Band bottom of a body-centred tetragonal array of antidots with space group I4/mmm

A particle in the infinite continuum has H = −∇²/(4π²) + V. The cell is spanned by perpendicular vectors of lengths 1, 1 and 1.5, with the extra translation (1/2, 1/2, 1/2). With centres in fractional coordinates, V = 0.6 in a ball of radius 0.35 centred at (0, 0, 0); and V = 0 elsewhere. Bound its least energy E₀.

Bounds are rounded outwards (lower ones down, upper ones up), and each term in a sum's upper bound is rounded up. Percentage widths come from the printed numbers.

The balls fill f = 2×(4π/3)×0.35³/1.5 ≈ 0.23946 of the cell. So ⟨V⟩ ≈ 0.143676, its variance is σ² ≈ 0.06556, and 0 ≤ E₀ ≤ 0.1437. Wave vectors are listed in the reciprocal basis, so exp(2πi G·r) is periodic for integers G = (h, j, l) with h + j + l even, and |G|² = h² + j² + (4/9)l². The ground state is periodic, and every wave but the constant has kinetic energy t = |G|² ≥ 13/9. Temple's bound is ⟨V⟩ − σ²/(13/9 − ⟨V⟩) ≥ 0.0932. Capping all those t at 13/9 lowers H to 13/9 + V minus 13/9 times the projector on the constant. So E is a lower bound if 13/9 + V − E is positive, with harmonic mean at least 13/9. At E = 0.1071 that mean is 1/(0.23946/(13/9 + 0.4929) + 0.76054/(13/9 − 0.1071)) ≈ 1.44447.

The Fourier coefficients are V(G) = V f F S, where F = 3(sin x − x cos x)/x³ at x = 2π|G| × radius, and S is the mean of exp(−2πi G·r) over the centres. Let w sum |V(G)|² over a set of equivalent G, so that by Parseval the w total σ². Off the constant, H ≥ t, so by the Schur complement any E below 13/9 with Σ w/(t − E) ≤ ⟨V⟩ − E is a lower bound. Try E = 0.1077, with F and w calculated from unrounded values:

G | count | t | x | F | S | w | w/(t − 0.1077) ≤
(1, 0, 1) | 8 | 13/9 | 2.64 | 0.455 | 1 | 0.03417 | 0.02557
(0, 0, 2) | 2 | 16/9 | 2.93 | 0.366 | 1 | 0.005532 | 0.00332
(1, 1, 0) | 4 | 2 | 3.11 | 0.313 | 1 | 0.008098 | 0.00428
(1, 1, 2) | 8 | 34/9 | 4.27 | 0.035 | 1 | 0.000201 | 0.00006
(2, 0, 0) | 4 | 4 | 4.40 | 0.014 | 1 | 1.71×10⁻⁵ | 0.00001
(1, 0, 3) | 8 | 5 | 4.92 | −0.050 | 1 | 0.000412 | 0.00009
(2, 1, 1) | 16 | 49/9 | 5.13 | −0.067 | 1 | 0.00147 | 0.00028
(2, 0, 2) | 8 | 52/9 | 5.29 | −0.075 | 1 | 0.000937 | 0.00017

The remaining 0.014723, or 22% of σ², has t ≥ 64/9 and adds at most 0.00211. The total, 0.03589, is under ⟨V⟩ − E ≥ 0.03597, so E₀ ≥ 0.1077, which beats 0.1071.

Now keep all waves below t = Λ, and write [g] for a function's matrix in them. Schur's bound subtracts ([V²] − [V]²)/(Λ − E) from [V]. Capping the kinetic energy at Λ replaces [V] by [1/(Λ + V − E)]⁻¹ − Λ + E, since a positive g is at least [1/g]⁻¹. Either way, E is a lower bound if t plus that matrix has no eigenvalue below E.

waves | Λ | Ritz (upper) | Schur | capped | width/(⟨V⟩ − E₀) | time
1 | 13/9 | 0.144 | 0.095 | 0.107 | 137% | 4 ms
15 | 34/9 | 0.1179 | 0.1134 | 0.1139 | 15% | 5 ms
59 | 64/9 | 0.1173 | 0.1154 | 0.1155 | 6.7% | 10 ms
153 | 121/9 | 0.11690 | 0.11619 | 0.11621 | 2.6% | 37 ms
379 | 229/9 | 0.11674 | 0.11647 | 0.11648 | 0.96% | 0.2 s
975 | 421/9 | 0.11669 | 0.11657 | 0.11658 | 0.41% | 2.9 s

So 0.11658 ≤ E₀ ≤ 0.11669. The table's percentages take ⟨V⟩ − E₀ as 0.026986. From 153 waves on, the width falls about as Λ^−1.5. The Ritz state has kinetic energy 0.022, and 16% of its weight in the balls, which fill 24%.

Second-order perturbation theory has Σw/t ≈ 0.02366 + 0.00311 + 0.00405 + 0.00005 + 4×10⁻⁶ + 0.00008 + 0.00027 + 0.00016, plus at most 0.00208. Its energy, in [0.1102, 0.1123], is provably too low.

At other strengths:

V scaled by | ⟨V⟩ | capped, one wave | E₀ from 379 waves
−1 | −0.1437 | −0.1990 | [−0.18184, −0.18149]
0.25 | 0.0359 | 0.0332 | [0.03398, 0.03401]
1 | 0.1437 | 0.1071 | [0.11648, 0.11674]
4 | 0.5747 | 0.2296 | [0.2927, 0.2955]